Raising a lower bound a few operators at a time: 8 electrons in 8 orbitals of the cation CSO[C+]=O with its C1–H8 bond stretched to 2.70 Å

The cation C₂H₃O₂S⁺ (SMILES CSO[C+]=O, with its heavy atoms numbered from the left), with its C1–H8 bond stretched from 1.10 to 2.70 Å. Bond lengths in Å: C1–S 1.76; C1–H6, C1–H7 1.09. We keep 8 electrons in 8 localized RHF/6-31G* orbitals, and freeze the other 38. Filled in the mean field: 1 = σ(C1–S), 2 = σ(S–C1–H8), 3 = σ(C1–H6), 4 = σ(C1–H7). Empty: 5 = σ*(C1–S), 6 = σ*(C1–H8), 7 = σ*(C1–H6), 8 = σ*(C1–H7).

Let a_p and b_p remove an up and a down electron from orbital p, and E_pq = a_p†a_q + b_p†b_q. Then H = Σ h_pq E_pq + ½ Σ (pq|rs) (E_pq E_rs − δ_qr E_ps) is defined by these rounded integrals, with h_pq = h_qp and (pq|rs) = (qp|rs) = (rs|pq). Any others are set to zero. That can drop small repulsion integrals, apart from their mean field, which we add to h. With that and the rounding, this H is only a model of the active space. Energies are in millihartree.
h11 = −3825, h22 = −2851, h33 = −3846, h44 = −3846, h55 = −3005, h66 = −2578, h77 = −2882, h88 = −2882, h12 = −80, h13 = −141, h14 = −141, h15 = −514, h17 = −9, h18 = −9, h23 = −38, h24 = −38, h25 = −44, h26 = −740, h27 = −5, h28 = −5, h34 = −153, h35 = −23, h37 = −460, h38 = −23, h45 = −23, h47 = −23, h48 = −460, h56 = 81, h57 = 46, h58 = 46, h67 = 45, h68 = 45, h78 = 29
(11|11) = 644, (11|22) = 341, (11|33) = 387, (11|44) = 387, (11|55) = 538, (11|66) = 290, (11|77) = 378, (11|88) = 378, (22|22) = 364, (22|33) = 325, (22|44) = 325, (22|55) = 328, (22|66) = 381, (22|77) = 312, (22|88) = 312, (33|33) = 710, (33|44) = 409, (33|55) = 403, (33|66) = 308, (33|77) = 642, (33|88) = 408, (44|44) = 710, (44|55) = 403, (44|66) = 308, (44|77) = 408, (44|88) = 642, (55|55) = 512, (55|66) = 289, (55|77) = 392, (55|88) = 392, (66|66) = 467, (66|77) = 296, (66|88) = 296, (77|77) = 639, (77|88) = 401, (88|88) = 639
(12|12) = 25, (15|15) = 125, (16|16) = 15, (23|23) = 18, (24|24) = 18, (25|25) = 15, (26|26) = 156, (35|35) = 24, (36|36) = 17, (37|37) = 154, (38|38) = 20, (45|45) = 24, (46|46) = 17, (47|47) = 20, (48|48) = 154, (57|57) = 20, (58|58) = 20, (78|78) = 18
(11|12) = 15, (11|13) = 23, (11|14) = 23, (11|15) = 27, (11|16) = −16, (11|25) = 22, (11|26) = 123, (11|35) = 32, (11|37) = 80, (11|38) = −19, (11|45) = 32, (11|47) = −19, (11|48) = 80, (11|67) = −15, (11|68) = −15, (11|78) = −28, (22|12) = 19, (22|15) = 48, (22|16) = 15, (22|23) = 16, (22|24) = 16, (22|26) = 24, (22|37) = 56, (22|48) = 56, (33|15) = 105, (33|17) = 25, (33|18) = −21, (33|26) = 130, (33|27) = 21, (33|28) = −18, (33|34) = 15, (33|45) = −21, (33|47) = 31, (33|48) = 94, (33|56) = −23, (33|58) = −35, (33|68) = −21, (44|15) = 105, (44|17) = −21, (44|18) = 25, (44|26) = 130, (44|27) = −18, (44|28) = 21, (44|34) = 15, (44|35) = −21, (44|37) = 94, (44|38) = 31, (44|56) = −23, (44|57) = −35, (44|67) = −21, (55|13) = 16, (55|14) = 16, (55|15) = 49, (55|26) = 123, (55|35) = 20, (55|37) = 91, (55|45) = 20, (55|48) = 91, (55|78) = −21, (66|15) = 60, (66|16) = 21, (66|23) = 15, (66|24) = 15, (66|26) = −52, (66|37) = 57, (66|48) = 57, (77|15) = 103, (77|17) = 20, (77|26) = 124, (77|27) = 18, (77|37) = −21, (77|47) = 24, (77|48) = 93, (77|56) = −18, (77|58) = −26, (77|68) = −15, (88|15) = 103, (88|18) = 20, (88|26) = 124, (88|28) = 18, (88|37) = 93, (88|38) = 24, (88|48) = −21, (88|56) = −18, (88|57) = −26, (88|67) = −15
(12|16) = 16, (12|26) = 15, (13|35) = 16, (14|45) = 16, (15|26) = 42, (15|37) = 41, (15|48) = 41, (17|57) = 15, (18|58) = 15, (23|36) = 17, (24|46) = 17, (26|37) = 41, (26|48) = 41, (35|57) = 18, (37|48) = 39, (38|78) = 16, (45|58) = 18, (47|78) = 16

E₀ is the lowest energy of this finite-basis H for 8 electrons with total spin 0. ⟨H⟩ is linear in the moments γ_pq = ⟨E_pq⟩ and Γ(pq|rs) = ⟨E_pq E_rs⟩ − δ_qr γ_ps, the spin-free one- and two-electron reduced density matrices (RDMs). As H is real, we can take the state to be real, with γ_pq = γ_qp and Γ(pq|rs) = Γ(rs|pq) = Γ(qp|sr). Minimizing ⟨H⟩ over all values of the moments that meet a chosen set of necessary conditions is a semidefinite program, and gives a lower bound (the variational 2-RDM method, or bootstrap).

Our operators are the excitations E_pq, the triplet excitations M_pq = √6 b_p†a_q, the singlet pairs S_pq = b_q a_p + b_p a_q, the triplet pairs T_pq = √6 a_q a_p, the hole pairs S† and T†, and c_p = √2 a_p and c†. The square roots only clear fractions. Averaging a state over all directions of its spin leaves γ and Γ unchanged, so we always do so, for trial states too. Then γ and Γ determine the averages of our operators' products. Normal ordering gives
⟨E_pq†E_rs⟩ = δ_pr γ_qs + Γ(qp|rs)
⟨M_pq†M_rs⟩ = 3δ_pr γ_qs − Γ(qp|rs) − 2Γ(qs|rp)
⟨S_pq†S_rs⟩ = Γ(pr|qs) + Γ(ps|qr)
⟨T_pq†T_rs⟩ = Γ(pr|qs) − Γ(ps|qr)
For holes, add 2δ_pq w_rs + 2δ_rs w_pq − δ_ps w_rq − δ_rq w_ps to each Γ(pq|rs), where w = δ − γ.

The N-representability conditions that we impose are:
- Sum rules, two for the number of electrons and one for the total spin: Σ γ_pp = 8, Σ_r Γ(pq|rr) = 7γ_pq and Σ_r Γ(pr|rq) = −2γ_pq.
- Box bounds: 0 ≤ γ_pp ≤ 2, 0 ≤ Γ(pp|qq) ≤ 4, and any other γ is within ±1 and Γ within ±2.
- ⟨A†A⟩ ≥ 0 for each single operator A above.
- The square O†O has ⟨O†O⟩ ≥ 0 for every real combination O of the operators in a chosen basis, so that their moment matrix ⟨A†B⟩ is positive semidefinite. It has a block for each type of operator, and the constant 1 counts as type E. Complete blocks give the P (S, T), Q (S†, T†) and G (E, M) conditions.

This H is small enough to diagonalize, so we do that first. To make a trial state, we take the main kets of the exact lowest state, and optimize and round their amplitudes. This trial state, which we don't normalize, gives an upper bound. In its kets, pq creates the singlet pair a_p†b_q† + a_q†b_p†, and pp creates a_p†b_p†.
ψ = 100|11 22 33 44⟩ − 42|11 33 44 66⟩ − 9|11 26 33 44⟩ − 8|11 22 33 88⟩ − 8|11 22 44 77⟩ − 8|22 33 44 55⟩ + 4|11 33 66 88⟩ + 4|11 44 66 77⟩ − 3|12 33 44 66⟩ + 3|33 44 55 66⟩ − 2|15 22 33 48⟩ − 2|15 22 37 44⟩ − |11 22 33 55⟩ − |11 22 37 48⟩ − |11 22 44 55⟩ − |11 26 33 48⟩ + |11 26 33 88⟩ − |11 26 37 44⟩ + |11 26 44 77⟩ − |11 33 44 67⟩ − |11 33 44 68⟩ + |11 37 48 66⟩ + |15 22 33 44⟩ − |15 26 33 44⟩ + |15 33 48 66⟩ + |15 37 44 66⟩ + |26 33 44 55⟩
Its energy is U ≈ −17847.255, and its correlation energy, counted from its first ket, is 113. The orbitals hold 1.98, 1.69, 1.98, 1.98, 0.02, 0.31, 0.02 and 0.02 electrons. By the gap we mean U minus the lower bound, and by a gain or loss a rise or fall of the lower bound. We also solve with complete blocks beforehand, and use that bound and E₀ to judge our progress and decide when to stop.

We start with the operators that come nearest to annihilating ψ, those whose ⟨A†A⟩ in ψ is under 0.3 times its average over all states with this number and spin:
Block E: all but the constant, E11, E21, E22, E23, E24, E26, E33, E44, E51, E52, E53, E54, E56, E61, E62, E63, E64, E66, E71, E72, E73, E74, E76, E81, E82, E83, E84 and E86
Block M: all but M21, M23, M24, M26, M51, M52, M53, M54, M56, M61, M62, M63, M64, M71, M72, M73, M74, M76, M81, M82, M83, M84 and M86
Block S: all but S11, S12, S13, S14, S16, S22, S23, S24, S33, S34, S36, S44, S46 and S66
Block S†: all but S22†, S25†, S27†, S28†, S55†, S56†, S57†, S58†, S66†, S67†, S68†, S77†, S78† and S88†
Block T: all but T12, T13, T14, T16, T23, T24, T34, T36 and T46
Block T†: all but T25†, T27†, T28†, T56†, T57†, T58†, T67†, T68† and T78†
Block c: c5, c7, c8
Block c†: c1†, c3†, c4†
The bound is then −21544.

At each step we look for single operators or small groups that would rule out the current minimizer, and shortlist them, mainly by cheap estimates that use ψ. We try each candidate by solving again, and keep the one that raises the bound most per operator. Those that we show or work through are picked afterwards: the winner, and a sample that favours large gains and violations. Choices are made before rounding, and ties or very near ties are broken arbitrarily. Gains, losses and computed bounds follow from the rounded gaps, so a very small gain or loss shows as zero. Moments, matrix entries, weights and other diagnostics are each rounded from unrounded values, so they can disagree in the last digits, or show as zero when small. Numbers are computed in floating point unless they are called proved. Proved bounds are rounded outwards, and the windows between them come from the printed numbers, as do percentages. By the minimizer we mean the optimal moments, taken near their analytic centre if they aren't unique.

The dual solution is a certificate: it writes ⟨H⟩ as the bound plus nonnegative terms, such as weighted squares. A term's slack is its value in ψ, so the slacks add up to the gap and show where the bound, or ψ, falls short. In a tight certificate, an operator's square can therefore have a large weight only if the operator nearly annihilates ψ. A certificate's split into squares isn't unique, so squares that we quote in different places can come from different splits.

Step 1. The gap is 3697. We try 29 candidates, and show 11.
Terms with most slack, taking at most one from each block: 152(2 − Γ(26|66)) has 294; 154(2 + Γ(37|37)) has 283; 154(2 + Γ(48|48)) has 283.
(a) The minimizer has Γ(12|62) = −2 (0.00 in ψ; coefficient 30 in ⟨H⟩, counting every term with this moment), γ22 = 2, γ66 = 0, Γ(12|21) = −2 and Γ(26|62) = 0. For O = E12 + E26,
⟨O†O⟩ = [γ22 + Γ(12|21)] + [γ66 + Γ(26|62)] + 2Γ(12|62) = 0.00 + 0.00 − 4.00 = −4.00, against 0.34 in ψ.
Adding E26 would constrain Γ(15|62), Γ(26|73), Γ(26|84), Γ(12|62) and 2 more, whose box-bound terms have slack 169 + 165 + 165 + 60 + 13 = 572. It gains 848.
(b) The minimizer has Γ(11|22) = 4 and Γ(22|66) = 0. For O = M12 − M26,
⟨O†O⟩ = [3γ22 − 2Γ(11|22) − Γ(12|21)] + [3γ66 − 2Γ(22|66) − Γ(26|62)] + 6Γ(12|62) = 0.00 + 0.00 − 12.00 = −12.00, against 0.9 in ψ.
Adding M26 would constrain Γ(26|66), Γ(15|62), Γ(26|73), Γ(26|84) and 4 more, whose box-bound terms have slack 294 + 169 + 165 + 165 + 92 = 885. It gains 656.
(c) The minimizer has Γ(11|56) = 2 (0.00 in ψ; coefficient 0 in ⟨H⟩), Γ(15|61) = −1 (0.00 in ψ; coefficient 0 in ⟨H⟩), Γ(11|55) = 0, Γ(11|66) = 0, Γ(15|51) = 0 and Γ(16|61) = 0. For O = T15 − T16,
⟨O†O⟩ = [Γ(11|55) − Γ(15|51)] + [Γ(11|66) − Γ(16|61)] − 2[Γ(11|56) − Γ(15|61)] = 0.00 + 0.00 − 6.00 = −6.00, against 0.93 in ψ.
Adding T16 would constrain Γ(15|62), Γ(15|66), Γ(12|66), Γ(11|67) and Γ(11|68), whose box-bound terms have slack 169 + 42 + 19 + 9 + 9 = 248. It gains 282.
Gains from other candidates: E62 → 472; M21 → 338; M86 → 216; S66 → 434; S22† → 595; S55† → 331; T36 → 150; T46 → 150.
We keep E26, which moves an electron from σ*(C1–H8) to σ(S–C1–H8).

Step 2. The gap is 2849. We try 30 candidates, and show 13.
Slack in each block or other part of the certificate, leaving out any that rounds to zero: box bounds 2756, single operators 14, E 43, M 14, S 5, S† 11, T 1, T† 5.
(a) The minimizer has Γ(26|37) = −2 (−0.04 in ψ; coefficient 82 in ⟨H⟩), Γ(15|37) = −2 (−0.08 in ψ; coefficient 82 in ⟨H⟩), γ33 = 2, γ55 = 0, γ66 = 0, Γ(15|51) = 0, Γ(15|62) = 0, Γ(26|62) = 0 and Γ(37|73) = 0. For O = E15 + E26 + E73,
⟨O†O⟩ = [γ55 + Γ(15|51)] + [γ66 + Γ(26|62)] + [γ33 + Γ(37|73)] + 2Γ(15|62) + 2Γ(15|37) + 2Γ(26|37) = 0.00 + 0.00 + 2.00 + 0.00 − 4.00 − 4.00 = −6.00, against 2.1 in ψ.
Adding E73 would constrain Γ(37|37), Γ(26|37), Γ(15|37) and Γ(37|48), whose box-bound terms have slack 283 + 161 + 158 + 152 = 754. It gains 678.
(b) The minimizer has Γ(15|48) = −2 (−0.08 in ψ; coefficient 82 in ⟨H⟩), γ44 = 2 and Γ(48|84) = 0. For O = E15 + 0.6 E84,
⟨O†O⟩ = [γ55 + Γ(15|51)] + 0.36[γ44 + Γ(48|84)] + 1.2Γ(15|48) = 0.00 + 0.72 − 2.40 = −1.68, against 0.64 in ψ.
Adding E84 would constrain Γ(48|48), Γ(26|48), Γ(15|48) and Γ(37|48), whose box-bound terms have slack 283 + 161 + 158 + 152 = 754. It gains 678.
(c) The minimizer has Γ(35|35) = −2 (−0.02 in ψ; coefficient 24 in ⟨H⟩), Γ(15|15) = −2 (−0.15 in ψ; coefficient 125 in ⟨H⟩), γ11 = 2, Γ(11|11) = 2, Γ(13|13) = 0, Γ(33|33) = 2 and Γ(55|55) = 0. For O = S11† + S33† + S55†,
⟨O†O⟩ = [4 − 4γ11 + 2Γ(11|11)] + [4 − 4γ33 + 2Γ(33|33)] + [4 − 4γ55 + 2Γ(55|55)] + 4Γ(13|13) + 4Γ(15|15) + 4Γ(35|35) = 0.00 + 0.00 + 4.00 + 0.00 − 8.00 − 8.00 = −12.00, against 3.3 in ψ.
Adding S55† would constrain Γ(15|15), Γ(35|35) and Γ(45|45), whose box-bound terms have slack 231 + 48 + 48 = 327. It gains 314.
Gains from other candidates: E51 → 656; E62 → 644; E66, E73 and E84 → 1499; M26 → 304; S11 → 193; S22, S33 and S44 → 767; S66 → 304; S22† → 360; S22†, S55† and S66† → 1063; S66† → 174.
We keep E73, which moves an electron from σ(C1–H6) to σ*(C1–H6).

Step 3. The gap is 2171. We try 29 candidates, and show 8.
Terms with most slack: 152(2 − Γ(26|66)) has 294; 154(2 + Γ(48|48)) has 283; 125(2 + Γ(15|15)) has 231.
(a) The minimizer has Γ(26|66) = 2 (0.06 in ψ; coefficient −104 in ⟨H⟩), γ66 = 0.92, Γ(22|66) = 0.97, Γ(26|62) = −0.10 and Γ(66|66) = 0. For O = M26 + 0.9 M66,
⟨O†O⟩ = [3γ66 − 2Γ(22|66) − Γ(26|62)] + 0.81[3γ66 − 3Γ(66|66)] − 5.4Γ(26|66) = 0.92 + 2.24 − 10.80 = −7.64, against 0.59 in ψ.
Adding M26 would constrain Γ(26|66) and Γ(12|66), whose box-bound terms have slack 294 + 16 = 310. It gains 311.
(b) The minimizer has Γ(15|48) = −2 (−0.08 in ψ; coefficient 82 in ⟨H⟩), Γ(48|48) = −2 (−0.16 in ψ; coefficient 154 in ⟨H⟩), γ44 = 1.69, γ55 = 0.28, γ88 = 0.22, Γ(15|51) = −0.04, Γ(15|84) = −0.02 and Γ(48|84) = 0.00. For O = E84 + 0.9 E15 + 0.9 E48,
⟨O†O⟩ = [γ44 + Γ(48|84)] + 0.81[γ55 + Γ(15|51)] + 0.81[γ88 + Γ(48|84)] + 1.8Γ(15|48) + 1.8Γ(48|48) + 1.62Γ(15|84) = 1.69 + 0.19 + 0.18 − 3.60 − 3.60 − 0.03 = −5.17, against 1.6 in ψ.
Adding E84 would constrain Γ(48|48), Γ(26|48) and Γ(15|48), whose box-bound terms have slack 283 + 161 + 158 = 602. It gains 529.
Gains from other candidates: E51 → 500; E62 → 504; M24 → 77; M62 → 39; S22† → 357; S66† → 184.
We keep E84, which moves an electron from σ(C1–H7) to σ*(C1–H7).

Step 4. The gap is 1642. We try 29 candidates, and show 9.
Slack by part: box bounds 1417, single operators 12, E 180, M 14, S 4, S† 10, T 1, T† 4.
(a) The minimizer has Γ(23|23) = −2 (0.00 in ψ; coefficient 18 in ⟨H⟩), Γ(22|22) = 0.38 (1.67 in ψ), γ22 = 1.19, γ33 = 1.64 and Γ(33|33) = 1.28. For O = S22† + S33†,
⟨O†O⟩ = [4 − 4γ22 + 2Γ(22|22)] + [4 − 4γ33 + 2Γ(33|33)] + 4Γ(23|23) = 0.00 + 0.00 − 8.00 = −8.00, against 0.62 in ψ.
Adding S22† would constrain Γ(12|12), Γ(23|23) and Γ(24|24), whose box-bound terms have slack 50 + 36 + 36 = 122. It gains 353.
(b) The minimizer has Γ(15|26) = −2 (−0.03 in ψ; coefficient 84 in ⟨H⟩), Γ(26|26) = −2 (−0.70 in ψ; coefficient 156 in ⟨H⟩), γ55 = 0.29, γ66 = 0.99, Γ(15|51) = −0.03, Γ(15|62) = 0.03 and Γ(26|62) = −0.05. For O = E62 + 0.9 E15 + 0.7 E26,
⟨O†O⟩ = [γ22 + Γ(26|62)] + 0.81[γ55 + Γ(15|51)] + 0.49[γ66 + Γ(26|62)] + 1.8Γ(15|26) + 1.4Γ(26|26) + 1.26Γ(15|62) = 1.14 + 0.21 + 0.46 − 3.60 − 2.80 + 0.04 = −4.55, against 0.85 in ψ.
Adding E62 would constrain Γ(26|26) and Γ(15|26), whose box-bound terms have slack 202 + 165 = 367. It gains 361.
Gains from other candidates: M26 → 314; S22 and S44 → 174; S66 → 314; S22†, S55† and S66† → 1065; S22† and S66† → 709; S55† → 317; S66† → 192.
We keep E62, which moves an electron from σ(S–C1–H8) to σ*(C1–H8). To see why E26 and E62 go together, note that E26|11 33 44 66⟩ = E62|11 22 33 44⟩. These kets have amplitudes −42 and 100 in ψ, so they cancel in E26 + 0.42 E62. Its square averages to 0.037 in ψ, against 0.33 for E26 alone. The new certificate has E62 in the square of E26 + 0.97 E62 + 0.54 E15 + 0.31 E37 + …, with weight 80, and its cross terms with E62 supply all of the coefficient 84 of Γ(15|26) in ⟨H⟩.

Step 5. The gap is 1281. We try 29 candidates, and show 11.
Terms with most slack: 152(2 − Γ(26|66)) has 294; 125(2 + Γ(15|15)) has 231; the square of E37 + E48 + 0.97 E15 + 0.72 E62 + … with weight 67 has 75.
(a) The minimizer has Γ(26|66) = 2 (0.06 in ψ; coefficient −104 in ⟨H⟩), γ22 = 1.09, γ26 = 0.15, γ66 = 0.99, Γ(26|26) = −1.46, Γ(26|62) = 0.45 and Γ(66|66) = 0. For O = E66 − 0.8 E26 − 0.8 E62,
⟨O†O⟩ = [γ66 + Γ(66|66)] + 0.64[γ66 + Γ(26|62)] + 0.64[γ22 + Γ(26|62)] − 1.6Γ(26|66) − 1.6[γ26 + Γ(26|66)] + 1.28Γ(26|26) = 0.99 + 0.92 + 0.99 − 3.20 − 3.44 − 1.87 = −5.61, against 0.95 in ψ.
Adding E66 would constrain Γ(26|66), Γ(12|66) and Γ(15|66), whose box-bound terms have slack 294 + 48 + 42 = 384. It gains 413.
(b) The minimizer has Γ(36|36) = −2 (0.00 in ψ; coefficient 17 in ⟨H⟩), γ33 = 1.68 and Γ(33|33) = 1.37. For O = S33† + S66†,
⟨O†O⟩ = [4 − 4γ33 + 2Γ(33|33)] + [4 − 4γ66 + 2Γ(66|66)] + 4Γ(36|36) = 0.02 + 0.04 − 8.00 = −7.94, against 3.4 in ψ.
Adding S66† would constrain Γ(26|66), Γ(36|36), Γ(46|46) and Γ(16|16), whose box-bound terms have slack 294 + 34 + 34 + 30 = 392. It gains 229.
Gains from other candidates: M23 → 96; M26 → 344; M62 → 103; S22 and S44 → 207; S66 → 330; S22† → 373; S22†, S55† and S66† → 897; S55† → 312; S88† → 73.
We keep E66, which counts the electrons in σ*(C1–H8).

In tables, O combines the new operators, and perhaps some already in the basis, so that its square has a negative average at the minimizer.

Step 6. The gap is 868. We try 29 candidates, and show 9.
Terms with most slack: 125(2 + Γ(15|15)) has 231; the square of E37 + E48 + 0.94 E15 + 0.5 E73 + … with weight 92 has 56; 25(2 + Γ(12|12)) has 50.
The off-diagonal moments that lower the minimizer's energy most, relative to ψ, are γ15 = 0.71 (0.02 in ψ; coefficient −1028 in ⟨H⟩), Γ(26|33) = −2 (−0.17 in ψ; coefficient 260 in ⟨H⟩) and Γ(26|44) = −2 (−0.17 in ψ; coefficient 260 in ⟨H⟩).
add | O | ⟨O†O⟩ | in ψ | gain
E51 | E15 + 0.7 E51 | −1.7 | 0.78 | 217
M51 | M15 − 0.7 M51 | −5.3 | 2.3 | 180
M53 | M35 − 0.7 M53 | −5.7 | 2.8 | 46
M61 | M16 − 0.8 M61 | −7.3 | 3.2 | 32
S11 | S55 + 0.7 S11 | −3.8 | 1.5 | 193
S11, S22 | S55 + 0.9 S22 + 0.8 S11 | −16 | 4.8 | 288
S22† | S22† + S33† | −8.0 | 0.62 | 133
S22†, S55† | S22† + S33† + 0.8 S55† | −19 | 3.1 | 467
S55† | S33† + S44† + S55† | −12 | 3.9 | 306
We keep S55†, which puts a singlet pair into σ*(C1–S).

Step 7. The gap is 562. We try 31 candidates, and show 8.
Slack by part: box bounds 380, single operators 3, E 133, M 11, S 4, S† 26, T 1, T† 4.
Terms with most slack: the square of E37 + E48 + 0.94 E15 + 0.52 E73 + … with weight 89 has 60; 25(2 + Γ(12|12)) has 50.
Off the diagonal, the energy is lowered most by Γ(26|33) = −2 (−0.17 in ψ; coefficient 260 in ⟨H⟩), Γ(26|44) = −2 (−0.17 in ψ; coefficient 260 in ⟨H⟩), Γ(11|26) = −2 (−0.17 in ψ; coefficient 246 in ⟨H⟩) and γ15 = 0.11 (0.02 in ψ; coefficient −1028 in ⟨H⟩).
add | O | ⟨O†O⟩ | in ψ | gain
E21 | E12 + 0.9 E21 | −2.7 | 0.27 | 48
E33 | E26 + 0.9 E62 + 0.8 E33 | −3.9 | 2.4 | 63
M21 | M12 − 0.9 M21 | −8.8 | 0.79 | 48
M24 | M42 − 0.9 M24 | −9.1 | 0.79 | 35
M83 | M38 − 0.7 M83 | −5.8 | 2.9 | 35
S44 | S77 + 0.7 S44 | −4.1 | 2.0 | 62
S22† | S22† + S33† | −8.0 | 0.62 | 161
S66† | S66† + 0.8 S33† + 0.8 S44† | −12 | 3.4 | 135
We keep S22†, which puts a singlet pair into σ(S–C1–H8). The new certificate has S22† in the square of S12† + 0.99 S22† + 0.5 S11† + 0.5 S16† + …, with weight 12, and its cross terms with S22† supply all of the coefficient 25 of Γ(12|12) in ⟨H⟩.

Step 8. The gap is 401. We try 31 candidates, and show 10.
Slack by part: box bounds 221, single operators 1, E 126, M 12, S 4, S† 34, T† 3.
Terms with most slack: the square of E37 + E48 + 0.94 E15 + 0.51 E73 + … with weight 90 has 59; 20(2 + Γ(38|38)) has 40; 20(2 + Γ(47|47)) has 40.
(a) The minimizer has Γ(36|36) = −2 (0.00 in ψ; coefficient 17 in ⟨H⟩), Γ(46|46) = −2 (0.00 in ψ; coefficient 17 in ⟨H⟩), γ33 = 1.75, γ44 = 1.75, γ66 = 0.75, Γ(33|33) = 1.51, Γ(34|34) = 0.01, Γ(44|44) = 1.51 and Γ(66|66) = 0. For O = S66† + 0.8 S33† + 0.8 S44†,
⟨O†O⟩ = [4 − 4γ66 + 2Γ(66|66)] + 0.64[4 − 4γ33 + 2Γ(33|33)] + 0.64[4 − 4γ44 + 2Γ(44|44)] + 3.2Γ(36|36) + 3.2Γ(46|46) + 2.56Γ(34|34) = 1.00 + 0.01 + 0.01 − 6.40 − 6.40 + 0.03 = −11.75, against 3.4 in ψ.
Adding S66† would constrain Γ(36|36), Γ(46|46) and Γ(16|16), whose box-bound terms have slack 34 + 34 + 30 = 98. It gains 168.
(b) For O = S66 + 0.5 S33 + 0.5 S44,
⟨O†O⟩ = 2Γ(66|66) + 0.5Γ(33|33) + 0.5Γ(44|44) + 2Γ(36|36) + 2Γ(46|46) + Γ(34|34) = 0.00 + 0.76 + 0.76 − 4.00 − 4.00 + 0.01 = −6.47, against 2.6 in ψ.
Adding S33, S44 and S66 would constrain Γ(38|38), Γ(47|47), Γ(36|36) and Γ(46|46), whose box-bound terms have slack 40 + 40 + 34 + 34 = 148. They gain 220, and separately they gain 63, 63 and 38.
(c) The minimizer has Γ(16|16) = −2 (0.00 in ψ; coefficient 15 in ⟨H⟩), γ11 = 1.80, Γ(11|66) = 1.40 and Γ(16|61) = −0.68. For O = M16 − 0.8 M61,
⟨O†O⟩ = [3γ66 − 2Γ(11|66) − Γ(16|61)] + 0.64[3γ11 − 2Γ(11|66) − Γ(16|61)] + 4.8Γ(16|16) = 0.13 + 2.10 − 9.60 = −7.37, against 3.2 in ψ.
Adding M61 would constrain Γ(16|16), whose box-bound term has slack 30. It gains 28.
Gains from other candidates: the constant → 61; E63 → 27; E74 → 31; M64 → 33; S33 → 63; S77† → 65; T12 and T16 → 6.
We keep S66†, which puts a singlet pair into σ*(C1–H8). Note that S22†|11 33 44 66⟩ = S66†|11 22 33 44⟩. These kets have amplitudes −42 and 100 in ψ, so they cancel in S22† + 0.42 S66†. Its square averages to 0.0024 in ψ, against 0.59 for S22† alone. The new certificate has S66† in the square of S26† − 0.88 S22† − 0.68 S66† + 0.42 S15† + …, with weight 21, and its cross terms with S66† supply 50 of the coefficient 156 of Γ(26|26) in ⟨H⟩.

Step 9. The gap is 233.3. We try 24 candidates, and show 8.
Slack by part: box bounds 80, E 98, M 9, S 4, S† 38, T 1, T† 3.
Terms with most slack: the square of E37 + E48 + 0.95 E15 + 0.43 E73 + … with weight 106 has 44; 20(2 + Γ(38|38)) has 40.
(a) The minimizer has Γ(47|47) = −2 (0.00 in ψ; coefficient 20 in ⟨H⟩), γ44 = 1.84, γ77 = 0.15, Γ(44|44) = 1.68 and Γ(77|77) = 0.01. For O = S44† + 0.7 S77†,
⟨O†O⟩ = [4 − 4γ44 + 2Γ(44|44)] + 0.49[4 − 4γ77 + 2Γ(77|77)] + 2.8Γ(47|47) = 0.00 + 1.68 − 5.60 = −3.92, against 2.0 in ψ.
Adding S77† gains 57.1.
(b) The minimizer has Γ(38|38) = −2 (0.00 in ψ; coefficient 20 in ⟨H⟩), γ33 = 1.84, γ88 = 0.15, Γ(33|88) = 0.16 and Γ(38|83) = −0.07. For O = M38 − 0.7 M83,
⟨O†O⟩ = [3γ88 − 2Γ(33|88) − Γ(38|83)] + 0.49[3γ33 − 2Γ(33|88) − Γ(38|83)] + 4.2Γ(38|38) = 0.20 + 2.58 − 8.40 = −5.62, against 2.9 in ψ.
Adding M83 gains 34.7.
(c) The minimizer has Γ(44|77) = 0.16 and Γ(47|74) = −0.07. For O = M47 − 0.7 M74,
⟨O†O⟩ = [3γ77 − 2Γ(44|77) − Γ(47|74)] + 0.49[3γ44 − 2Γ(44|77) − Γ(47|74)] + 4.2Γ(47|47) = 0.20 + 2.58 − 8.40 = −5.62, against 2.9 in ψ.
Adding M74 gains 34.7.
Gains from other candidates: E22 → 7.8; E61 → 4.0; E74 → 31.9; S33 → 55.5; S88† → 57.1.
We keep S77†, which puts a singlet pair into σ*(C1–H6).

Steps 10 to 15, showing only what we keep:
step | gap | add | O | ⟨O†O⟩ | in ψ | gain
10 | 176.2 | S88† | S33† + 0.7 S88† | −3.7 | 2.0 | 55.3
11 | 120.9 | E51 | E15 + E37 + 0.4 E51 + 0.3 E73 | −0.15 | 0.24 | 27.0
12 | 93.9 | S66 | S55 − 0.9 S66 | −4.6 | 0.51 | 19.1
13 | 74.8 | S22 | S66 − 0.8 S26 + 0.5 S22 | −0.75 | 0.086 | 22.7
14 | 52.1 | E22, E33, E44 | E15 − 0.7 E22 − 0.4 E66 + 0.3 E33 + 0.3 E44 + 0.2 E51 | −0.22 | 0.10 | 20.0
15 | 32.1 | 1 | E77 + 0.56 E33 + 0.5 E47 + 0.5 E87 − 0.3 E55 − 1.1 | −0.011 | 0.013 | 6.2

With 17 operators added, the bound is −17873.12 and the gap is 25.86. We stop here to keep the program small.

If a square averages to −v at the minimizer, forcing it up to zero should raise the bound by about kv²/2, where k is its stiffness. A new operator often gains more than that, since it allows other squares too. One extra solve gives the stiffness of every square: 1/k = gᵀ(∇²Φ)⁻¹g, where g is the gradient of that average with respect to the independent moments, and Φ = −μ Σ log det is the interior-point solver's barrier, summed over the blocks and scalar inequalities, at the central path's point with μ = gap/200. These estimates can be a poor guide, so we leave them out at steps where box bounds account for much of the gap.

To judge what completing one block would gain, we can add up kv²/2 over the negative eigenvectors that it would have at the last minimizer:
block | lowest eigenvalue | Σ kv²/2 | gain
E | −0.038 | 0.01 | 5.49
M | −0.18 | <0.01 | 6.26
S | −0.10 | 0.07 | 7.39
S† | −0.047 | <0.01 | 1.64
T | −0.028 | 0.01 | 1.44
T† | −0.034 | <0.01 | 2.20
Completing every block, which gives all of P, Q and G, would leave a gap of 11.68. Adding the T1 and T2 conditions as well, ⟨O†O + OO†⟩ ≥ 0 for every cubic O, would leave 4.41.

To see which of the first 14 choices still matter, we take each out of the final basis in turn:
operators | gain when added | loss if removed now
E26 | 848 | 226.6
E73 | 678 | 24.3
E84 | 529 | 24.3
E62 | 361 | 125.2
E66 | 413 | 5.1
S55† | 306 | 102.6
S22† | 161 | 125.0
S66† | 168 | 98.0
S77† | 57.1 | 49.3
S88† | 55.3 | 49.3
E51 | 27.0 | 23.9
S66 | 19.1 | 5.2
S22 | 22.7 | 2.15
E22, E33, E44 | 20.0 | 25.4

A cheaper search takes the candidate with the highest score per operator at each step, without trying the others. Let −v be the lowest eigenvalue that the candidate's block would have at the minimizer, and s the average in ψ of that eigenvector's square. To offset the factors √6, we divide the violations in blocks M, T and T† by 3 before comparing them. From the same start, each score picks up to 13 operators, and stops sooner if it finds no candidate that fits. These are its picks, and the gap after each:
By the violation v: S22† → 3102; S66† → 2756; S55† → 2400; S77† → 2105; S88† → 1812; E26 → 1199; E22 → 1140; E62 → 653; E73 → 345; S66 → 276.8; E84 → 102.9; E66 → 91.6; S22 → 73.8.
By the relative violation v/(v + s): M26 → 3041; S22† → 2919; E26 → 2423; E66 → 2373; M62 → 2158; E62 → 1652; the constant → 1630; S66† → 1531; S55† → 1199; S66 → 1184; S22 → 1174; E73 → 601; E33 → 591.
By their product v²/(v + s): S22† → 3102; S66† → 2756; S55† → 2400; E66 → 2237; S77† → 1943; S88† → 1654; E26 → 1141; E62 → 606; S66 → 584; E73 → 277.1; E84 → 101.8; S22 → 76.4; S33 → 70.8.
The search above left 52.1 after 13 operators.

The sum-of-squares certificate for the conditions that we chose, rounded to rational numbers and verified in exact arithmetic, proves E₀ ≥ −17873.12. These are some of its main squares:
weight | operator | slack
365 | E37 − 0.23 E77 + 0.16 E48 + 0.34 + … | 1.9
356 | E48 − 0.24 E88 − 0.16 E44 + 0.3 + … | 1.5
284 | E88 + 0.83 E44 + 0.46 E33 − 3.31 + … | 0.7
227 | E77 + 0.77 E33 + 0.27 E22 − 2.32 + … | 0.8
63 | E66 + 0.79 E22 − 0.74 E26 − 2.11 + … | 0.7
41 | S66 − 0.96 S26 + 0.32 S22 + 0.27 S17 + … | 0.5
Since E37 takes an electron from the nearly empty σ*(C1–H6), it nearly annihilates ψ, and its square averages to only 0.019 there.
The sum E44 + E88 counts the electrons in σ(C1–H7) and σ*(C1–H7) together, and that number fluctuates much less than its parts: its variance is 0.00049 in ψ, against 0.029 for E88 alone.
The sum E44 + E88 counts the electrons in σ(C1–H7) and σ*(C1–H7) together, and that number fluctuates much less than its parts: its variance is 0.00049 in ψ, against 0.029 for E44 alone.

With the trial state, we have proved −17873.12 ≤ E₀ ≤ −17847.25, a window of 25.87, or 23% of ψ's correlation energy. Our earlier diagonalization gave E₀ ≈ −17851.49, so the lower bound is off by 21.63 and the upper by 4.24.